Stability against breakup of charges (−1, +2, −1, −1) of masses (5, 3, 1, 1) in a plane

Four point charges move in a continuous plane, with H = Σ pᵢ²/2mᵢ + Σᵢ<ⱼ qᵢqⱼ/rᵢⱼ and ħ = 1. Particles 1 to 4 have charges −1, +2, −1, −1 and masses 5, 3, 1, 1. E is the bottom of the spectrum, at zero total momentum, with identical particles symmetric in space. Labels such as 12 name groups of particles. Is there a bound state, and by how much?

All bounds are rounded outwards (lower ones down, upper ones up), with T and the required −V rounded up. Percentages come from the printed numbers and, except the first trial function's, are rounded down.

By the HVZ theorem the continuum starts at the lowest breakup into two fragments. A trial energy proves binding only against lower bounds on those. A fragment with no attraction counts as 0, and a pair with attraction −g/r and ν = 1/mᵢ + 1/mⱼ has −2g²/ν. Triples are bounded below by a verified local energy (Barta) or by their pairs. Upper bounds come from Gaussians or from their own breakups. Rounded outwards:
12: g = 2, ν = 8/15, energy −15
23, 24: g = 2, ν = 4/3, energy −6
123, 124: [−17.1181, −17.0292], at least 13% below its pair 12
234: [−8.9317, −8.9021], at least 48% below its pair 23

The breakups, up to symmetry, are:
fragments | their charges | energy
123 + 4 | 0, −1 | [−17.1181, −17.0292]
12 + 34 | +1, −2 | −15
234 + 1 | 0, −1 | [−8.9317, −8.9021]
13 + 24 | −2, +1 | −6
134 + 2 | −3, +2 | 0
The lowest is 123 + 4.

A first trial function is exp(−Σ aᵢⱼrᵢⱼ²), with a₁₂ = 22, a₂₃ = a₂₄ = 0.40 and the rest zero. Its kinetic energy is Σaν ≈ (22 × 8/15 + 2 × 0.40 × 4/3) ≈ 12.80. Each ⟨1/r⟩ is √(2π/Ω), where Ω is the pair's resistance in a network of conductances aᵢⱼ: Ω₁₂ = 0.04545, Ω₁₃ = Ω₁₄ = 2.545, Ω₂₃ = Ω₂₄ = 2.500, Ω₃₄ = 5.000. The potential energy is −2 × 11.76 + 2 × 1.571 − 4 × 1.585 + 1.121 ≈ −25.60. The total, about −12.80, is 25% short of −17.1181.

Sums of such Gaussians, symmetrized and with every aᵢⱼ locally optimized as a random search adds terms, under a growing cap on their widths, give in ball arithmetic the upper bounds U. Margins are relative, and rounded down.
Gaussians | U | margin below −17.1181 | below −17.0292 (no proof) | seconds
1 | −13.28 | −22.5% | −22.1% | 0.03
3 | −16.19 | −5.43% | −4.93% | 0.06
8 | −17.07 | −0.281% | 0.239% | 0.2
20 | −17.2595 | 0.826% | 1.35% | 0.7
60 | −17.3010 | 1.06% | 1.59% | 2.4
200 | −17.3048 | 1.09% | 1.61% | 12

U first passes −17.1181 with 20 Gaussians. The system is bound, by at least 0.186. A separate splitting of H into triples gives E ≥ −17.742, so the binding energy is at most 0.713.

In the last trial state (⟨1/r⟩ is rounded so as to raise the energy, and ⟨r⟩ is uncertified):
pairs | qᵢqⱼ | ⟨1/r⟩ | ⟨r⟩ | ⟨r⟩ of the pair alone
12 | −2 | 14.670 | 0.138 | 0.133
13, 14 | +1 | 2.4977 | 0.872 | –
23, 24 | −2 | 2.8665 | 0.864 | 0.333
34 | +1 | 1.2020 | 1.38 | –
Its potential energy is thus V ≤ −34.608, and its kinetic energy is found to be T ≤ 27.277/m₁ + 28.383/m₂ + 1.1945/m₃ + 1.1945/m₄. For other masses the same state, best dilated, gives E ≤ −V²/(4T). That proves binding if it's below each breakup whose fragments don't have opposite charges, since a 1/r tail binds any that do. For a fragment of three or more, lighter particles keep the lower bound, and ones f times as heavy at worst multiply it by f. For example:
change | T | E ≤ | those breakups ≥ | verdict
m₁ × 0.97 | 17.475 | −17.134 | −17.119 (123 + 4) | bound
m₁ × 1.03 | 17.147 | −17.462 | −17.632 (123 + 4) | undecided
m₂ × 0.97 | 17.599 | −17.013 | −17.119 (123 + 4) | undecided
m₂ × 1.03 | 17.030 | −17.582 | −17.632 (123 + 4) | undecided
m₃ × 0.97 | 17.343 | −17.265 | −17.119 (123 + 4) | bound
m₃ × 1.03 | 17.271 | −17.337 | −17.632 (123 + 4) | undecided
m₃ and m₄ × 0.97 | 17.380 | −17.228 | −17.119 (123 + 4) | bound
m₃ and m₄ × 1.03 | 17.236 | −17.372 | −17.632 (123 + 4) | undecided
At the original masses it's enough that −V ≥ 34.424 > √(4 × 17.306 × 17.1181). The repulsions add up to at most 6.198 and can only raise thresholds, so they could all be 2.9% stronger.